Saturation field of competing exchange on the triangle-decorated triangular lattice, J = (1, −1)

Spins 1/2 sit on the infinite triangular lattice with an extra site joined to both ends of every bond. Its 2D cell has four sites (A, B1 to B3), and A(1,0) is A shifted by (1,0) cells. Each cell's nine bonds form two symmetry classes:
class 1, J₁ = 1: A–A(1,0), A–A(0,1), A–A(1,−1) (original bonds, making a connected net)
class 2, J₂ = −1: A–B1, A–B1(1,−1), A–B2, A–B2(0,1), A–B3, A–B3(−1,0) (making a connected net)
H = Σ J Sᵢ·Sⱼ − h Σ Sᶻᵢ counts each bond once, with ħ = 1. Bound h*, the least h at which the fully polarized state is a ground state.

Bounds are rounded outwards (lower ones down, upper ones up). Gaps come from the printed bounds.

Let p₁, p₂ average the singlet projector Π = 1/4 − S·S by class, and n average ν = 1/2 − Sᶻ. A cell's energy exceeds the polarized state's by −3p₁ + 6p₂ + 4hn. Since 0 ≤ Πᵢⱼ ≤ νᵢ + νⱼ, and the antiferromagnetic couplings sum to 6 at A and 0 at B1, h* ≤ 6.

Give a magnon, or one flipped spin, the amplitudes u = 5, 0, 0, 2 on A, B1, B2, B3, changing sign with each step along the second axis. A bond's Π is then (Δu)²/2, and by class Σ(Δu)² is 2 × 10² = 200 and 2 × 3² + 4 × 5² = 118. So h* ≥ (200 − 118)/(2 × 29) = 41/29 > 1.413.

This optimized state lies below the polarized one for h under its entry, by interval arithmetic.
state | h* ≥
one magnon, with Bloch phases (120°, −120°) per cell | 1.770
A search for compact bound states of two, three or four magnons found none that beats one magnon.

Spread the coefficients of −3p₁ + 6p₂ + 4hn over a cluster to make an operator W, perhaps with added terms whose weights cancel over equivalent places. If W ≥ 0, then summing its symmetry copies shows that no state lies below the polarized one, so h* ≤ h. Here is one of 12 clusters tried with tuned weights, the best trade-off of bound and simplicity in its size range:
I, a class-1 triangle with one of its 24 neighbours: A, A(1,0), A(0,1), B2(0,1)
The table has the best h at which a search by Newton's method certified each, to 0.001, with the number of free weights in brackets.
cluster | sites | equal weights | tuned weights | added pair terms | added three-site terms | gap relative to 1.770 | seconds
I | 4 | 3.773 | 1.771 (2) | 1.771 (4) | 1.771 (5) | 0.056% | 0.3

At h = 1.78, number the sites of I from 1 to 4 and share out these weights evenly:
Π, class 1, total −3: −1.64 over 1–2, 2–3; −1.36 over 1–3
Π, class 2, total 6: 6 over 1–4, 3–4
ν, A sites, total 1.78: 0.55 over 1, 3; 1.23 over 2
ν, B sites, total 5.34: 5.34 over 4
With 1 to 4 flipped spins, W's lowest levels are 0.0018, 1.2, 3.7, 7.1. Interval Cholesky factorization proves W ≥ 0.0017 outside the polarized state, where it vanishes, so h* ≤ 1.78. The table's 1.771 comes from a separate certificate at that h, with the weights tuned to seven decimals.

The best upper bound is the table's entry for I with tuned weights, whose certificate isn't printed. So 1.770 ≤ h* ≤ 1.771. The two sides are only 0.001 apart.